A moment hierarchy for spins 3/2 on a polyhedron of 3 triangles, 6 quadrilaterals, 3 pentagons and 4 hexagons

All 22 sites have spin s = 3/2. H = Σ J Sᵢ·Sⱼ over 36 bonds:
J = 1 on the path 1–2–…–22, 1–4, 1–9, 2–12, 3–21, 5–8, 6–22, 7–18, 9–16, 10–15, 11–15, 12–20, 13–15, 14–18, 15–17, 19–22
It has 1.8×10¹³ states and 6 site symmetries. Enclose its ground-state energy E₀.

Bounds are rounded outwards (lower ones down, upper ones up). Gaps and percentages come from the printed bounds.

Luttinger–Tisza. As a matrix, J + diag(μ) ⪰ 0 for μ = 2.54 on {1,2,7,8,19,20}, 2.66 on {3,4,5,6,21,22}, 3.35 on {9,12,18}, 1.94 on {10,11,13,14,16,17} and 2.73 on {15}. Then H + ½Σ μSᵢ² is a sum of squares, and E₀ ≥ −½Σ μ s(s+1) = −½(6×2.54×3.75 + 6×2.66×3.75 + 3×3.35×3.75 + 6×1.94×3.75 + 2.73×3.75) ≥ −104.288. With s² instead, unentangled states have ⟨H⟩ ≥ −62.573.

Or split H into solvable pieces and their symmetry images, and add up the minima. S(A) sums the spins on the sites A:
  0.5 S₁·S(2,4,9) ≥ −0.5×(3/2)×(9/2 + 1) = −4.125 [6 images]
  0.5 S₃·S(2,4,21) ≥ −0.5×(3/2)×(9/2 + 1) = −4.125 [6 images]
  0.5 S₉·S(1,10,16) ≥ −0.5×(3/2)×(9/2 + 1) = −4.125 [6 images]
  0.5 S(10,11,15)² ≥ 0.5×(1/2)×(3/2) = 0.375; likewise S(13,14,15)² and S(15,16,17)²
Pairs in several pieces get their full J: 2×0.5 = 1 on 1–2, 1–4, 1–9, 3–4, 3–21, 9–10 (and pairs equivalent by symmetry). Subtract the squares' s(s+1) terms, 4.5×3.75 = 16.875. So E₀ ≥ −6×4.125 − 6×4.125 − 6×4.125 + 3×0.375 − 16.875 = −90. Luttinger–Tisza's optimum would make 0.5 S₃·S(2,4,21) ≈ −4.97, below its minimum.

Matrix-product states of spin 0 keeping 10, 30, 100 and 300 multiplets (50 s) certify E₀ ≤ −71.936, −74.408, −75.115 and −75.230. From below, minimize ⟨H⟩ over moments that obey ⟨O†O⟩ ≥ 0 for O in a growing span of operators, and two commutator conditions that any ground state meets. Quadratics are Sᵢ·Sⱼ, Sᵢ×Sⱼ and the symmetric traceless tensors SᵢᵃSⱼᵇ (also with i = j). Gaps are relative to the best trial energy, −75.230:
  the identity and the 22 spins, which is Luttinger–Tisza with the best μ (44 moments, <0.1 s): E₀ ≥ −104.040, gap 38%
  + quadratics on the 36 bonds (520 moments, 0.3 s): E₀ ≥ −79.215, gap 5.3%
  + ⟨[H, Sᵢ·Sⱼ×Sₖ]⟩ = 0 on connected sites, where it needs no new moments (520 moments, 0.2 s): no gain at this precision
  + ⟨[O†, [H, O]]⟩ ≥ 0 on bonds (536 moments, 0.5 s): no gain at this precision
So −3.6007 ≤ E₀/22 ≤ −3.4195. Entanglement gains at least −62.573 + 75.23 = 12.657, and the enclosure's width, 3.985, is 31% of that.

The quadratics gain 24.825 in reaching −79.215. That bound falls to −83.946 (19% of the gain lost) without Sᵢ·Sⱼ, falls to −103.680 (99% of the gain lost) without Sᵢ×Sⱼ and barely changes without the tensors.

Uncertified mean ⟨Sᵢ·Sⱼ⟩ in the last relaxation (trial state in brackets), for 48 of the 231 pairs:
  distance 1: −2.75 (−2.81) on 3 pairs like 1–2, −2.46 (−2.41) on 6 pairs like 1–4, −1.98 (−1.68) on 6 pairs like 1–9, −2.72 (−2.67) on 3 pairs like 3–4, −2.27 (−2.13) on 3 pairs like 3–21, −2.59 (−2.55) on 6 pairs like 9–10, −1.91 (−2.11) on 3 pairs like 10–11
  distance 2: 2.06 (1.92) on 6 pairs like 1–3
  distance 3: −0.59 (−0.69) on 6 pairs like 1–6
  distance 4: 0.48 (0.25) on 6 pairs like 1–14
The pieces' gap of 20% arises as the trial state's unrounded correlations give 0.5 S₁·S(2,4,9) ≈ −3.45 against −4.125, 0.5 S₃·S(2,4,21) ≈ −3.61 against −4.125, 0.5 S₉·S(1,10,16) ≈ −3.39 against −4.125 and 0.5 S(10,11,15)² ≈ 1.5 against 0.375.

With ⟨H⟩ at most the trial energy, quadratics and commutators certify that in any ground state ⟨Sᵢ·Sⱼ⟩, averaged over the 6 pairs like 1–9, is in [−2.83, −0.52], out of [−3.75, 2.25]. Likewise S(S+1) ≤ 107.9, so the total spin is at most 9.